Weighted clusters for a Kitaev–Heisenberg–Γ-type model on the hyperhoneycomb lattice, K = (1, 1, 1), J = 0.1, Γ = 0.2

Spins 1/2 with Pauli matrices σ = (X, Y, Z) sit on the infinite hyperhoneycomb lattice (the three-coordinated net (10,3)-b). Its 3D cell has eight sites (A1 to A4, B1 to B4), and A2(0,−1,0) is A2 shifted by (0,−1,0) cells. Each cell's twelve bonds form three symmetry classes:
class 1, K₁ = 1: x-bonds A1–B1, A2–B3, A3–B2, A4–B4 (making dimers)
class 2, K₂ = 1: y-bonds A1–A2(0,−1,0), A3–A4(0,−1,0); z-bonds A1–A2, A3–A4 (making chains)
class 3, K₃ = 1: y-bonds B1–B2, B3–B4(−1,0,−1); z-bonds B1–B2(−1,0,0), B3–B4(0,0,−1) (making chains)
H = Σ K σᵞᵢσᵞⱼ + J Σ σᵢ·σⱼ + Γ Σ (σᵅᵢσᵝⱼ + σᵝᵢσᵅⱼ) counts each bond once, with J = 0.1 and Γ = 0.2. Here γ is the bond's own axis, and α and β are the other two. Bound the ground-state energy per site, e.

Bounds are rounded outwards (lower ones down, upper ones up). Gaps and percentages come from the printed numbers.

Let k₁, k₂, k₃ be the means of ⟨σᵞσᵞ⟩ over each class, c₁, c₂, c₃ those of ⟨σ·σ⟩ over each class and g₁, g₂, g₃ those of ⟨σᵅσᵝ + σᵝσᵅ⟩ over each class. Then e = 0.5 k₁ + 0.5 k₂ + 0.5 k₃ + 0.05 c₁ + 0.05 c₂ + 0.05 c₃ + 0.1 g₁ + 0.1 g₂ + 0.1 g₃. A symmetry that permutes the bonds' axes permutes X, Y and Z with them, by a rotation that includes time reversal if the permutation is odd. One bond is diagonal in Bell states, with levels −1.3, −0.9, 0.7, 1.5. Term by term, e ≥ −(3/2) × 1.3 = −1.9500.

Any state bounds e from above. These repeat a unit along the given cell vectors, perhaps with commuting or disjoint gates on top, so that interval arithmetic can evaluate them on the infinite lattice.
optimized unit | repeated by | e ≤
eight unentangled spins | (1,0,0) (0,1,0) (0,0,1) | −0.85 + 10⁻⁶
eight spins with 12 commuting gates exp(−iθSᶻSᶻ), one a bond, in local axes | (1,0,0) (0,1,0) (0,0,1) | −1.0059
one 16-site cluster | (1,1,0) (1,−1,0) (0,0,1) | −0.9757
one 16-site cluster joined by four 4-site gates | (2,0,0) (0,1,0) (0,0,1) | −1.0246

For Anderson's cluster bound, spread one cell's total couplings, 4 for k₁, 4 for k₂, 4 for k₃, 0.4 for c₁, 0.4 for c₂, 0.4 for c₃, 0.8 for g₁, 0.8 for g₂ and 0.8 for g₃, over the matching terms in a cluster, to make an operator W. Averaged over its symmetry copies, ⟨W⟩ = 8e in the ground state, so e ≥ λ/8 for its lowest eigenvalue λ. The weights can be tuned, and other terms added with weights that cancel over equivalent places, since neither changes that average. These are three of 16 clusters tried with tuned weights, each the best trade-off of bound and simplicity in its size range, except II, picked as a weaker contrast:
I, A1 with its three neighbours and four further sites: A1, B1, A2, A2(0,−1,0), B2, B2(−1,0,0), B3, B3(0,−1,0)
II, a class-3 bond with its four neighbours and two further sites: B1, B2, A1, A3, B1(1,0,0), B2(−1,0,0), A2(0,−1,0), A4(0,−1,0)
III, A1 with its three neighbours and six further sites: A1, B1, A2, A2(0,−1,0), B2, B2(−1,0,0), B3, B3(0,−1,0), A1(0,1,0), A1(0,−1,0)

The table has certified lower bounds on e, with the number of free weights in brackets. The gap is from a row's best bound to the best trial state's energy, relative to that energy's magnitude, 1.0246.
cluster | sites | bonds by class | equal weights | tuned weights | added pair terms | gap | seconds
I | 8 | 3+2+2 | −1.2165 | −1.1319 (3) | −1.1067 (29) | 8.0% | 1
II | 8 | 2+2+3 | −1.2850 | −1.2518 (3) | −1.2316 (30) | 20% | 0.6
III | 10 | 3+4+2 | −1.1663 | −1.1120 (6) | not run | 8.5% | 3
On I, tuned weights close 44% of the gap from −1.2165 and added pair terms 13%.

Number the sites of III from 1 to 10. Each row's terms share its weight evenly.
for | terms | equal weight | mean in a ground state of that W | tuned weight
k₁ | 1–2 | 4/3 | −0.358 | 3.2
k₁ | 3–7, 4–8 | 8/3 | −0.713 | 0.8
k₂ | 1–3, 1–4 | 2 | −0.395 | 3.2
k₂ | 3–9, 4–10 | 2 | −0.543 | 0.8
k₃ | 2–5, 2–6 | 4 | −0.649 | 4
c₁ | 1–2 | 2/15 | −1.042 | 0.3
c₁ | 3–7, 4–8 | 4/15 | −1.958 | 0.1
c₂ | 1–3, 1–4 | 0.2 | −1.131 | 0.3
c₂ | 3–9, 4–10 | 0.2 | −1.467 | 0.1
c₃ | 2–5, 2–6 | 0.4 | −1.764 | 0.4
g₁ | 1–2 | 4/15 | −0.365 | 0.7
g₁ | 3–7, 4–8 | 8/15 | −0.172 | 0.1
g₂ | 1–3, 1–4 | 0.4 | −0.350 | 0.7
g₂ | 3–9, 4–10 | 0.4 | −0.264 | 0.1
g₃ | 2–5, 2–6 | 0.8 | −0.199 | 0.8
Equal weights let k₁ be −0.713 on 3–7 but −0.358 on the equivalent 1–2. Tuning gives these two terms the weights 0.40 and 3.2, and both means become −0.522 in a mixture of the tuned W's lowest states. With these rounded weights, interval Cholesky factorization proves W ≥ −8.8974, so e ≥ −1.1122. The table's −1.1120 comes from a separate certificate, with the weights tuned to seven decimals.

The best lower bound is the table's entry for I with added pair terms, whose certificate isn't printed. So −1.1067 ≤ e ≤ −1.0246, which is 0.1746 to 0.2567 below the unentangled state's −0.85. Diagonalizing 16 sites with periods (1,1,0) (1,−1,0) (0,0,1) gives an uncertified −1.0483.
uncertified mean | optimum of cluster I | best trial state | difference × coefficient in e
k₁ | −0.5093 | −0.4825 | 0.0134
k₂ | −0.5509 | −0.4682 | 0.0414
k₃ | −0.5810 | −0.4729 | 0.0541
c₁ | −1.3320 | −1.4240 | −0.0046
c₂ | −1.5681 | −1.3659 | 0.0101
c₃ | −1.6795 | −1.3759 | 0.0152
g₁ | −0.2085 | −0.3482 | −0.0140
g₂ | −0.1831 | −0.3502 | −0.0167
g₃ | −0.1793 | −0.3471 | −0.0168
The last column adds up to 0.0821, which is cluster I's gap.

Retuning cluster I, without added terms, at other values of Γ gives these bounds, beside some of its uncertified means:
Γ | e ≥ | g₁ | g₂ | g₃
−0.4 | −1.2004 | 0.43 | 0.22 | 0.24
−0.2 | −1.1256 | 0.26 | 0.15 | 0.17
0 | −1.0900 | 0.0001 | −0.002 | −0.003
0.4 | −1.2209 | −0.44 | −0.32 | −0.30
0.6 | −1.3419 | −0.52 | −0.42 | −0.41
1 | −1.6620 | −0.62 | −0.60 | −0.60
Used as a trial state at another Γ, the original ground state has energy e + (0.5 g₁ + 0.5 g₂ + 0.5 g₃)(Γ − 0.2), which can't be below that row's bound. Since e ≤ −1.0246, Γ = 0.6 gives 0.5 g₁ + 0.5 g₂ + 0.5 g₃ ≥ (−1.3419 + 1.0246)/0.4 ≥ −0.794 and Γ = −0.2 gives 0.5 g₁ + 0.5 g₂ + 0.5 g₃ ≤ (−1.1256 + 1.0246)/(−0.4) ≤ 0.253.